Temple and Schur bounds for Fe₄ as a cubane

All 4 sites are Fe³⁺ (s = 5/2). H = Σ J Sᵢ·Sⱼ over 6 bonds (model values, cm⁻¹):
J = 70 on 3–4
J = 60 on 1–2, 1–3, 2–3, 2–4
J = 40 on 1–4
Bound E(S), the lowest energy of total spin S, and find the ground state's spin.

Bounds are rounded outwards (lower ones down, upper ones up), and the squared elements w and the terms of Schur's sum are rounded up. Errors and differences come from the printed numbers.

With S(…) summing spins, H is H₀ = 40 S₁·S₄ + 60 S(1,4)·S₃ + 60 S(1,3,4)·S₂ plus V = 10 S₃·S₄. If S(1,4) and S(1,3,4) have spins a and b, H₀ has Kambe's levels ε = −10 a(a+1) + 30 S(S+1) − 875. Also 10 S₃·S₄ ≥ −10×(5/2)×(5/2 + 1) = −87.5.

By Weyl, a sector's nth level is at least its nth ε − 87.5; ρ is this bound for n = 2. Its first Kambe state has ⟨H⟩ = η ≥ E, where each bond of V adds J × projection factors × the dot product of the groups it joins. V's squared elements w to other states follow from 6j symbols, and only nonzero ones are listed. Temple gives E ≥ η − Σw/(ρ − η) if η < ρ. The Schur complement gives E ≥ L if L < ρ and Σ w/(ε − 87.5 − L) ≤ η − L.

S = 0, 6 multiplets: (a, b) = (5, 5/2) at ε = −1175, (4, 5/2) at −1075, (3, 5/2) at −995, (2, 5/2) at −935, …
  η = −1175 + 10×(1/2)×(−15) = −1250, and ρ = −1162.5.
  To (4, 5/2) at −1075: w = 10²×275/144 < 191
  Temple: E ≥ −1250 − 191/87.5 ≥ −1252.19.
  Schur: L = −1252.14 works, as 191/89.64 ≤ 2.131 ≤ 2.14.

S = 1, 15 multiplets: (a, b) = (5, 5/2) at ε = −1115, (5, 7/2) at −1115, (4, 3/2) at −1015, (4, 5/2) at −1015, …
  η = −1115 + 10×(1/2)×(−15) = −1190. The lowest ε is degenerate, so Weyl's E ≥ −1202.5 stands.

Diagonalization certifies −1251.54394 ≤ E(0) ≤ −1251.54393. Errors from that upper end, relative to η − E ≈ −1250 + 1251.54393 = 1.54393, with Schur and Ritz keeping the lowest Kambe states exactly:
  Weyl: ≥ −1262.5 (710%)
  Temple: ≥ −1252.19 (42%)
  1 state: ≥ −1252.14 (39%), ≤ −1250 (100%)
  2 states: ≥ −1251.556 (0.78%), ≤ −1251.509 (2.3%)
  3 states: ≥ −1251.54413 (0.013%), ≤ −1251.54332 (0.040%)
Second-order perturbation theory, −1250 − 191/100 ≈ −1251.91, is too low by 24% of η − E.

For other spins Weyl gives E(2) ≥ −1082.5 from (5, 5/2), E(3) ≥ −902.5 from (5, 5/2), E(4) ≥ −662.5 from (5, 5/2), and no less for the rest. So S = 0 is lowest, by between −1202.5 + 1251.54393 = 49.04393 and −1190 + 1251.54394 = 61.54394 cm⁻¹.